Lattice gas on the Kekulé-distorted honeycomb lattice, with V₁, V₂ and V₄

The infinite Kekulé-distorted honeycomb lattice has sites (0,−2), (2,−2), (−2,0), (2,0), (−2,2), (0,2), repeated with periods (7,0) and (0,7), with metric R² = x² + xy + y². Each site has an occupation n = 0 or 1, and H = Σ V nᵢnⱼ, counting each pair once, with couplings labelled by symmetry class.

class | R² | example | pairs per site
1 | 4 | (2,0) to (0,2) | 1
2 | 9 | (2,0) to (5,0) | 1/2
4 | 16 | (−2,0) to (2,0) | 1/2

Bound the least energy per site E₀ at each density θ from 0 to 1/2, for (V₁, V₂, V₄) = (3, −2, −1), (4, −3, −2) and (−20, 7, 7).

With spatial averages θ = ⟨n⟩ and P = ⟨nᵢnⱼ⟩, the energy per site is E = V₁P₁ + (1/2)V₂P₂ + (1/2)V₄P₄. An inequality that holds in every state of a small cluster can be averaged over all the cluster's symmetry images. That makes it a linear constraint on these moments in any configuration, periodic or not. Below, a, b, c, … are the values on a cluster's sites, in order, and brackets give the classes of their pairs. Coexisting domains of two structures attain the chord between their points (θ, E). Kanamori's method proves a chord to be E₀ by writing E minus the chord as a sum of nonnegative terms.

For (3, −2, −1), E = 3P₁ − P₂ − (1/2)P₄. A search of periodic cells suggests these structures, with moments (θ, P₁, P₂, P₄):
I: the empty lattice; (0, 0, 0, 0); E = 0
II: particles only where x + y ≡ 0 mod 7 (6-site cell); (1/3, 0, 1/3, 1/3); E = −1/2
III: particles only where 2x + y ≡ 2, 5, 10, 11 mod 14 (12-site cell); (1/2, 0, 1/3, 0); E = −1/3

On the pair a (2,0), b (5,0) [in class 2], L₁ = ⟨b(1−a)⟩ = θ − P₂ ≥ 0.
On (−2,0), (2,0) [in class 4], L₂ = ⟨a(1−b)⟩ = θ − P₄ ≥ 0.
Chord I–II is exact, as E + (3/2)θ = L₁ + (1/2)L₂ + 3P₁ ≥ 0.
On the 4-site cluster a (−2,0), b (2,0), c (0,2), d (−2,2) [bc, cd, da in class 1; ab in 4], one of a = b, b ≠ c, c ≠ d, d ≠ a must fail. Their failure rates obey (2θ − 2P₄) + 3(1 − 2θ + 2P₁) ≥ 1, or L₃ = 1 − 2θ + 3P₁ − P₄ ≥ 0.
On a (5,2), b (2,5), c (0,5), d (0,2), e (2,0), f (5,0) [bc, de, fa in 1; ab, cd, ef in 2], one of a = b, b ≠ c, c = d, d ≠ e, e = f, f ≠ a must fail. Their failure rates obey 3(2θ − 2P₂) + 3(1 − 2θ + 2P₁) ≥ 1, or L₄ = 1 + 3P₁ − 3P₂ ≥ 0.
Chord II–III is exact, as E − (θ − 5/6) = (1/2)L₃ + (1/3)L₄ + (1/2)P₁ ≥ 0.

So at chemical potential μ the ground state has θ = 1/3 for −3/2 < μ < 1. A linear program at fixed θ also bounds E₀, starting from the range that the one-site moment leaves each term alone (Fréchet's inequalities). The table gives its bound at the θ of II and III as larger clusters are admitted, and the worst gap there, relative to the 17/24 by which III beats a random arrangement with the same θ, which has E = 3/8.

θ | 1/3 | 1/2 | gap
each term alone (Fréchet) | −1/2 | −3/4 | 59%
plus L on ≤ 4 sites | −1/2 | −1/2 | 24%
plus L on ≤ 6 sites | −1/2 | −1/3 | 0

For (4, −3, −2), E = 4P₁ − (3/2)P₂ − P₄. The candidates are:
I: θ = 0, E = 0
II: θ = 1/3, E = −5/6
IV: vacancies only where x + y ≡ 0 mod 7 (6-site cell); (2/3, 1/3, 2/3, 2/3); E = −1/3

Chord I–II is exact, as E + (5/2)θ = (3/2)L₁ + L₂ + 4P₁ ≥ 0.
Chord II–IV is exact, as E − ((3/2)θ − 4/3) = (1/2)L₁ + L₃ + (1/3)L₄ ≥ 0.
So θ = 1/3 for −5/2 < μ < 3/2.

For (−20, 7, 7), E = −20P₁ + (7/2)P₂ + (7/2)P₄. The candidates are:
I: θ = 0, E = 0
V: particles only where x − y ≡ 2, 4, 17, 19 mod 21 (18-site cell); (1/3, 1/3, 0, 1/3); E = −11/2
VI: particles only where y ≡ 0 mod 2 (12-site cell); (1/2, 1/2, 1/6, 1/2); E = −23/3

On a (2,−2), b (−2,0), c (2,0), d (0,2) [ac, cd in 1; ab, ad, bd in a further class 3, with R² = 12; bc in 4], the integer N = 2a−b−2c+2d has ⟨N⟩ = θ and ⟨N²⟩ = 13θ − 16P₁ + 4P₄, so N(N−1) ≥ 0 gives L₅ = 3θ − 4P₁ + P₄ ≥ 0.
Chord I–V is exact, as E + (33/2)θ = (3/2)L₂ + 5L₅ + (7/2)P₂ ≥ 0.
On a (5,2), b (5,0), c (2,0), d (0,2), e (0,5), f (2,5) [ab, cd, ef in 1; bc, de, fa in 2], one of a = b, b ≠ c, c = d, d ≠ e, e = f, f ≠ a must fail. Their failure rates obey 3(2θ − 2P₁) + 3(1 − 2θ + 2P₂) ≥ 1, or L₆ = 1 − 3P₁ + 3P₂ ≥ 0.
Chord V–VI is exact, as E − (−13θ − 7/6) = (5/8)L₂ + (33/8)L₅ + (7/6)L₆ ≥ 0.
So θ = 1/3 for −33/2 < μ < −13. At θ = 1/2 the linear program's bound, with Fréchet's inequalities always kept, drops from −23/3 to −113/12 without L₅ and −33/4 without L₆. No other single L matters there.

The searches whose results were kept took 0.01 s, with candidate clusters and inequalities already listed.